Quantum bond vibrations in a C₂₂H₁₆ skeleton with one five-membered ring, two six-membered rings and one seven-membered ring

In a Su–Schrieffer–Heeger model without Coulomb terms, 22 π electrons in all, each of spin ½, move on 22 carbon atoms, bonded along 1–2–3–4–5–6–7–8–9–10–11–12–13–14–15–16–17–18–19–14, 1–22–21–4, 5–20–10, 9–13. The one-electron matrix h has −t on each of the 25 bonds, and each t is the coordinate of its own untruncated oscillator, with the potential (t − 1)²/κ and the quantum ω. In units of an unstrained bond's hopping, κ = 0.6 and ω = 0.2. Enclose the ground energy E, counted from the free oscillators' zero-point energy.

Bounds are rounded outwards (lower ones down, upper ones up), and both terms of a bond's energy are rounded so as to lower it. The tables' gaps come from the printed numbers.

At t = 1, det(x + h) = (x − 1)²(x + 1)²(x¹⁸ − 23x¹⁶ + 219x¹⁴ − 2x¹³ − 1120x¹² + 28x¹¹ + 3340x¹⁰ − 146x⁹ − 5904x⁸ + 350x⁷ + 6019x⁶ − 384x⁵ − 3285x⁴ + 162x³ + 821x² − 8x − 64). The occupied Hückel levels are −2.452, −2.214, −1.998, −1.687, −1.428, −1.251, −1.000, −1.000, −0.871, −0.833, −0.353, which give −30.174. A Lewis structure that doubles 1–22, 2–3, 4–21, 5–6, 7–8, 9–13, 10–20, 11–12, 14–19, 15–16, 17–18, at t = 1.6, gives E ≤ −11·2.6 = −28.6.

At any geometry the electrons' energy is at least −tr|X|, with X = h − μ, and tr|X| ≤ tr(A + XA⁻¹X)/2 for every matrix A > 0. That is quadratic in the t's, so H lies above a set of softened harmonic oscillators. For μ = 0 and a diagonal A, each atom adds −A/2. A bond gains −ct², with c the mean of 1/A on its two atoms, and its ground energy is −c/(1 − κc) + (ω/2)(√(1 − κc) − 1).
A = 2.1, as in McClelland's bound, gives E ≥ −22·1.05 − 25(0.6667 + 0.0155) = −40.155. Better, take A = 2 on the 16 atoms with two bonds and 2.4 on the six atoms with three bonds:
eleven bonds of type 2–2: c = 1/2, 1 − κc = 7/10, energy −0.7143 − 0.0164
ten bonds of type 2–3: c = 11/24, 1 − κc = 29/40, energy −0.6322 − 0.0149
four bonds of type 3–3: c = 5/12, 1 − κc = 3/4, energy −0.5556 − 0.0134
So E ≥ −(16·2 + 6·2.4)/2 − 11·0.7307 − 10·0.6471 − 4·0.569 = −39.9847.

From above, relaxing the bonds to t = 1 + κp, with p the bond order, moves the levels to −3.27, −2.99, −2.76, −2.32, −1.98, −1.66, −1.41, −1.41, −1.23, −1.14, −0.51, at an elastic cost of 5.595. From the unrounded levels, that determinant gives E ≤ −35.757, and mixing in states with one phonon and one electron–hole pair gives E ≤ −35.893 (80 ms). The unrounded levels' HOMO–LUMO gap goes from 0.746 to 1.075. The tables give upper minus lower bound relative to the upper bound's gain over Hückel, here 5.719. The choice A = |X|, with μ at the Fermi level, makes the inequality exact at one geometry. At the relaxed one its diagonal is 1.84, 1.87, 1.81, 2.13, 2.07, 1.72, 1.82, 1.73, 2.04, 2.08, 1.75, 1.78, 2.01, 2.13, 1.80, 1.87, 1.84, 1.87, 1.80, 1.68, 1.81, 1.87. The first two rows are worked above, and each later bound is a separate certificate with a full matrix A.
A | E ≥ | gap
a number | −40.155 | 75%
by number of bonds | −39.9847 | 72%
|X| with every t ≈ 1.36 | −36.428 | 9.4%
|X| at the relaxed geometry | −36.357 | 8.1%
optimized (70 ms) | −36.338 | 7.8%

At the relaxed geometry the comparison potential touches the true one and is convex, so for classical nuclei that geometry is the global minimum (to 10⁻⁶ in energy). The optimized A leaves frequencies of 0.64 to 0.87 times ω. Against the determinant it loses 0.581, 2.7% of that in the potential's minimum and 97.3% in zero-point energy, while the phonon admixture gains 0.136. Uncertified:
bonds | Hückel p | relaxed t | mean t in the lower bound
1–2, 1–22 | 0.66 | 1.40 | 1.39
2–3, 15–16, 18–19, 21–22 | 0.68 | 1.41 | 1.40
3–4, 4–21 | 0.61 | 1.37 | 1.37
4–5 | 0.38 | 1.21 | 1.21
5–6 | 0.59 | 1.36 | 1.35
5–20, 14–15, 14–19 | 0.61 | 1.37 | 1.36
6–7, 16–17, 17–18 | 0.66 | 1.39 | 1.39
7–8 | 0.65 | 1.39 | 1.38
8–9, 10–20 | 0.60 | 1.37 | 1.36
9–10 | 0.41 | 1.23 | 1.23
9–13 | 0.54 | 1.34 | 1.32
10–11 | 0.58 | 1.35 | 1.33
11–12 | 0.68 | 1.41 | 1.41
12–13 | 0.60 | 1.36 | 1.35
13–14 | 0.40 | 1.22 | 1.22

one change | range of relaxed t | E ≥, relaxed A | E ≥, optimized A | E ≤ | gap
ω = 0.03 | as above | −35.847 | −35.847 | −35.779 | 1.2%
ω = 0.3 | as above | −36.656 | −36.617 | −35.952 | 12%
ω = 0.5 | as above | −37.255 | −37.158 | −36.054 | 19%
ω = 1 | as above | −38.752 | −38.432 | −36.257 | 36%
κ = 0.1 | 1.04 to 1.07 | −31.219 | −31.219 | −31.132 | 9.1%
κ = 0.2 | 1.07 to 1.14 | −32.257 | −32.254 | −32.088 | 8.7%
κ = 0.3 | 1.11 to 1.20 | −33.289 | −33.283 | −33.041 | 8.4%
κ = 1.2 | 1.37 to 1.82 | −42.446 | −42.365 | −41.577 | 6.9%
κ = 1.5 | 1.45 to 2.05 | unstable | −45.360 | −44.415 | 6.6%